The saturation field of the Hubbard model on a chain with four-rings and four sites per cell

Spin-½ electrons move on an infinite one-dimensional lattice with sites A, B, C and D in each cell. Each cell's bonds, with the far end's cell offset in brackets, are of four types:
  α: A–B, B–D
  β: A–C, C–D
  γ: B–B(1)
  δ: D–A(1)
Coordination numbers are 3 for A and D, 4 for B, and 2 for C.

  H = −Σ_bonds t T_ij + Σ_sites (U/2) q_i²,

with T_ij = Σ_σ (c†_iσ c_jσ + h.c.) and q_i = n_i − 1. Here t = 1 and U = 2. There is n = 1 electron per site. A field adds −ω times the total Sᶻ. What is the least ω = ω_c at which the state with all spins up is a ground state?

Bounds are rounded outwards (lower ones down, upper ones up), and Lanczos's values of Δ up. Percentages come from the printed bounds.

A lower bound on ω_c. The polarized state cannot hop, and is an eigenstate of H with energy 0 per site. If one flipped spin changes H by Δ, a dilute gas of them wins for ω < −Δ. Apply −S⁻_A + 2 S⁻_B − S⁻_D, summed over the cells R with phase exp(ikR) at k = π. Lanczos's recursion from this state has the diagonal elements 0, 2, 894/455, ≈2.0357, ≈1.9694 and squared couplings 40/3, 91/6, ≈10.141, ≈10.411. Numbers marked ≈ are rounded from exact fractions, which the later steps use. Two vectors give Δ = 1 − √(1 + 40/3) ≤ −2.7859, and further ones −3.9455, −4.3202 and −4.4668.
A larger basis has every configuration, up to translation, that H reaches in a few steps from a flip within one site. With 144 of them, the lowest Δ is about −2.976 at k = 0, −3.246 at π/6, −3.595 at π/3, −3.958 at π/2, −4.281 at 2π/3, −4.504 at 5π/6 and −4.584 at π. At k = π the proved bounds are:
steps | configurations | ω_c is at least
1 | 16 | 2.8284
2 | 34 | 3.9607
3 | 56 | 4.3423
4 | 82 | 4.4884
6 | 144 | 4.5835
9 | 240 | 4.6053
12 | 336 | 4.6079
The flip can also fall apart. A hole at k = π changes H by at most −2.2360, and a distant down electron at k = 0 by at most −2.2360, so ω_c ≥ 4.472, which is no better.

An upper bound. Spread the terms of one cell of H − ωSᶻ over equivalent places in a cluster operator h, or in several (I, II, …). The whole is then a positive sum of symmetric copies of these, so if all spins up is lowest in each, it is an exact ground state. The table has the least ω for which this was proved, with each type of term's total shared equally and with the shares optimized. In equal sharing, each of several clusters counts once for every symmetric copy that it has per cell. The equivalent sites are A ~ D. Sites are named by position, so B1 is site B of cell 1.
row | sites | bonds | equal weights | optimized | excess over 4.6079 | seconds
(a) | A0 B0; A0 C0; D0 A1; B0 B1 | 1α; 1β; 1δ; 1γ | 7.063 | 5.346 | 16% | 0.1
(b) | A0 B0 C0; B0 D0 A1; B0 D0 B1 | 1α 1β; 1α 1δ; 1α 1γ | 7.797 | 5.176 | 12% | 0.4
(c) | C0 D0 A1; B0 D0 B1 | 1β 1δ; 1α 1γ | 6.904 | 5.187 | 13% | 0.1
(d) | B0 D0 A1 B1; A0 B0 C0 D0 | 2α 1γ 1δ; 2α 2β | 6.355 | 5.091 | 10% | 0.3
(e) | B0 C0 D0 A1; A0 B0 D0 B1 | 1α 1β 1δ; 2α 1γ | 6.457 | 5.097 | 11% | 0.3
(f) | B0 C0 D0 A1 B1 | 2α 1β 1γ 1δ | 5.146 | 5.063 | 9.9% | 0.2
(g) | A0 B0 C0 D0 A1 B1 | 3α 2β 1γ 1δ | 5.137 | 5.008 | 8.7% | 0.6
(h) | A0 B0 C0 D0 A1 B1 C1 | 3α 3β 1γ 1δ | 5.177 | 4.994 | 8.4% | 4
(i) | B0 D0 A1 B1 C1 D1 B2 | 3α 2β 2γ 1δ | 5.650 | 4.889 | 6.1% | 4

Row (a), with sites numbered from 1 as listed, has bonds α 12 in I, β 12 in II, δ 12 in III and γ 12 in IV. At ω = 5.35, take
  h on I = −2 T_12 + 2.136 q_1² − 0.269 q_2² − 4.243 Sᶻ_1 − 2.42 Sᶻ_2.
  h on II = −2 T_12 − 0.136 q_1² + q_2² − 2.454 Sᶻ_1 − 5.35 Sᶻ_2.
  h on III = −T_12 − 4.003(Sᶻ_1 + Sᶻ_2)/2.
  h on IV = −T_12 + 1.269(q_1² + q_2²)/2 − 2.93(Sᶻ_1 + Sᶻ_2)/2.
All spins up has −3.3315, −3.902, −2.0015 and −1.465. With Sᶻ lower by ½, 1, 3/2, … the lowest levels exceed that by about 0.001, 0.003, 3.80, 6.66 on I; 0.002, 0.004, 4.28, 7.80 on II; 0.0008, 0.002, 2.00, 4.00 on III; 0.37, 0.001, 1.83, 2.93 on IV. So ω_c ≤ 5.35. The table's 5.346 has a separate certificate, not shown, with less rounded coefficients.

Row (b) has bonds α 12, β 13 in I, α 12, δ 23 in II and α 12, γ 13 in III. At ω = 5.18, take
  h on I = −0.063 T_12 − 2 T_13 − 0.053 q_1² − 0.007 q_2² + q_3² − 2.635 Sᶻ_1 − 0.07 Sᶻ_2 − 5.18 Sᶻ_3.
  h on II = −0.314 T_12 − T_23 + 0.522 q_2² + 0.24 q_3² − 0.046 q_1² − 2.452 Sᶻ_2 − 1.689 Sᶻ_3 − 0.331 Sᶻ_1.
  h on III = −1.623 T_12 − T_13 + 1.291 q_2² + 1.203 q_1² − 0.15 q_3² − 3.584 Sᶻ_2 − 3.165 Sᶻ_1 − 1.614 Sᶻ_3.
All spins up has −3.9425, −2.236 and −4.1815. The levels exceed that by about 0.001, 0.002, 0.10, 0.18, 4.40, 7.89 on I; 0.0001, 0.001, 0.34, 0.63, 2.78, 4.47 on II; 0.10, 0.001, 1.26, 2.39, 5.94, 8.36 on III. So ω_c ≤ 5.18. The table's 5.176 has a separate certificate.

Row (f) has bonds α 13 45, β 23, γ 15, δ 34. At ω = 5.07, take
  h = −2.223 T_13 + 0.223 T_45 − 2 T_23 − T_15 − T_34 + 2.063 q_3² − 0.063 q_4² + 0.923 q_1² + 0.077 q_5² + q_2² − 9.206 Sᶻ_3 − 0.934 Sᶻ_4 − 3.66 Sᶻ_1 − 1.41 Sᶻ_5 − 5.07 Sᶻ_2.
All spins up has −10.14. The levels exceed that by about 0.12, 0.005, 0.14, 0.33, 1.99, 3.40, 6.08, 7.95, 15.17, 20.28. So ω_c ≤ 5.07. The table's 5.063 has a separate certificate.

Row (g) has bonds α 12 24 56, β 13 34, γ 26, δ 45. At ω = 5.01, take
  h = −0.604 T_12 − 1.299 T_24 − 0.097 T_56 − 0.731 T_13 − 1.269 T_34 − T_26 − T_45 + 0.423 q_1² + 1.378 q_4² + 0.199 q_5² + 0.782 q_2² + 0.218 q_6² + q_3² − 2.198 Sᶻ_1 − 6.03 Sᶻ_4 − 1.792 Sᶻ_5 − 3.301 Sᶻ_2 − 1.709 Sᶻ_6 − 5.01 Sᶻ_3.
All spins up has −10.02. The levels exceed that by about 0.14, 0.002, 0.81, 1.38, 2.43, 3.10, 5.21, 6.95, 9.70, 11.62, 16.39, 20.04. So ω_c ≤ 5.01. The table's 5.008 has a separate certificate.

Row (i) is best, and equal weights reach only 5.137. Result: 4.6079 ≤ ω_c ≤ 4.889. So no larger complex can lie more than 0.2811 per flip below the best of the trial states. The upper bound comes from row (i), by a separate certificate that is not shown.